Delsarte–Yudin bounds for 117 axes on ℝP⁸ with the image-screened repulsion 1/r − 1/√(r² + 0.16)

N = 117 undirected axes in ℝ⁹ act as classical particles. Two at an angle θ have the distance r = sin θ. The energy E sums 1/r − 1/√(r² + 0.16) over all 6786 pairs, and E₀ is its minimum.

Bounds are rounded outwards (lower ones down, upper ones up). Gaps come from the printed bounds, and shares of the gap are rounded so that they add up.

Write 1/r − 1/√(r² + 0.16) as f(t), with t = cos²θ. The zonal polynomials of ℝP⁸ are P₁ = (9t − 1)/8, P₂ = (143t² − 66t + 3)/80, P₃ = (221t³ − 195t² + 39t − 1)/64, P₄ = (969t⁴ − 1292t³ + 510t² − 60t + 1)/128, … By the addition theorem, each structure factor S_k = 1 + (2/117) Σ_pairs P_k(t) is a sum of squares. For h = Σ c_k P_k,
E = 6844.5 c₀ − 58.5 h(1) + Σ_pairs (f − h) + 58.5 Σ_(k≥1) c_k S_k,
so E₀ ≥ 6844.5 c₀ − 58.5 h(1) if h ≤ f and c₁, c₂, … ≥ 0.

Where should h touch f? The uniform moments are ⟨t^j⟩ = 1/9, 1/33, 5/429, … If S₁ to S_m vanished, a particle's 116 partners would have Σ t^j = 117⟨t^j⟩ − 1 = 12, 28/11, 4/11, … up to j = m. Rule m, the Gauss or Radau quadrature for these sums, puts w partners at each root t of a polynomial. As f's derivatives are nonnegative, its Hermite interpolant there is an h ≤ f. Each has c_k ≥ 0, and proves E₀ ≥ 58.5 Σ w f. The last column is the rule's own 1 + Σ w P_(m+1)(t), which no real configuration can make negative. All entries are calculated from the unrounded t and w.
m | polynomial | t (w) | f(t) | lower bound | S_(m+1)
1 | 29t − 3 | 3/29 (116) | 0.08325 | 564.9 | −2.3
2 | t(33t − 7) | 0 (59.43), 7/33 (56.57) | 0.07152, 0.09948 | 577.863 | 0.61
At m = 3, 143t² − 11t − 2 has a root outside (0, 1). Rule 2 has S₄ = 1.8, S₅ = 0.36, S₆ = 1.3, S₇ = 0.95, S₈ = 0.97, and nothing negative up to k = 14, so by duality those degrees add nothing.

For an explicit h of degree 2, round the nodes to 0, 0.2, 0.2 (doubled where h is tangent). Calculated unrounded and shown to 7 decimals, f's divided differences are
order 0: 0.0715233, 0.0974133, 0.0974133
order 1: 0.1294498, 0.1671979
order 2: 0.1887409
h = 0.0715233 + 0.1294498t + 0.1887409t(t − 0.2)
= 0.0715233 + 0.0917016t + 0.1887409t²
= 0.0874318 + 0.1589447 P₁ + 0.1055893 P₂.
Here f − h = t(t − 0.2)² f⁽³⁾(ξ)/6 ≥ 0, h(1) = 0.3519658 and E₀ ≥ 577.83.

The best of 345 numerical descents has, numerically, 70 kinds of site, with t from 0 to 0.391. Its verified energy gives 577.863 ≤ E₀ ≤ 578.639. Random positions average 607.04, so the correlation energy (the amount that the upper bound saves) is 28.40. Relative to the correlation energy, the gap is 48% at degree 1 and 2.7% at 2.

Of the remaining gap of 0.776, Σ (f − h) supplies 86.6% (all shares are uncertified, and from unrounded values). Here the trial's pairs are assigned to the relaxed optimum's nearest shell in t:
r | partners, relaxed | partners, trial | share of gap
0.888 | 56.6 | 53.09 | 55.3%
1.000 | 59.4 | 62.91 | 31.3%
The S_k supply 13.4%. Forbidding P_k at degree 2 adds the last column to the relative gap. A 0 means zero within the solvers' tolerance.
k | c_k | relaxed S_k | trial S_k | share of gap | loss
1 | 0.160 | 0 | 0.00069 | 0.8% | 326%
2 | 0.109 | 0 | 0.015 | 12.6% | 46%

No slack term can exceed the gap, so a ground state has every r ≥ 0.33 (by interval bounds on the last f − h; the trial's least is 0.780) and S₁ ≤ 0.776/(58.5c₁) ≤ 0.083.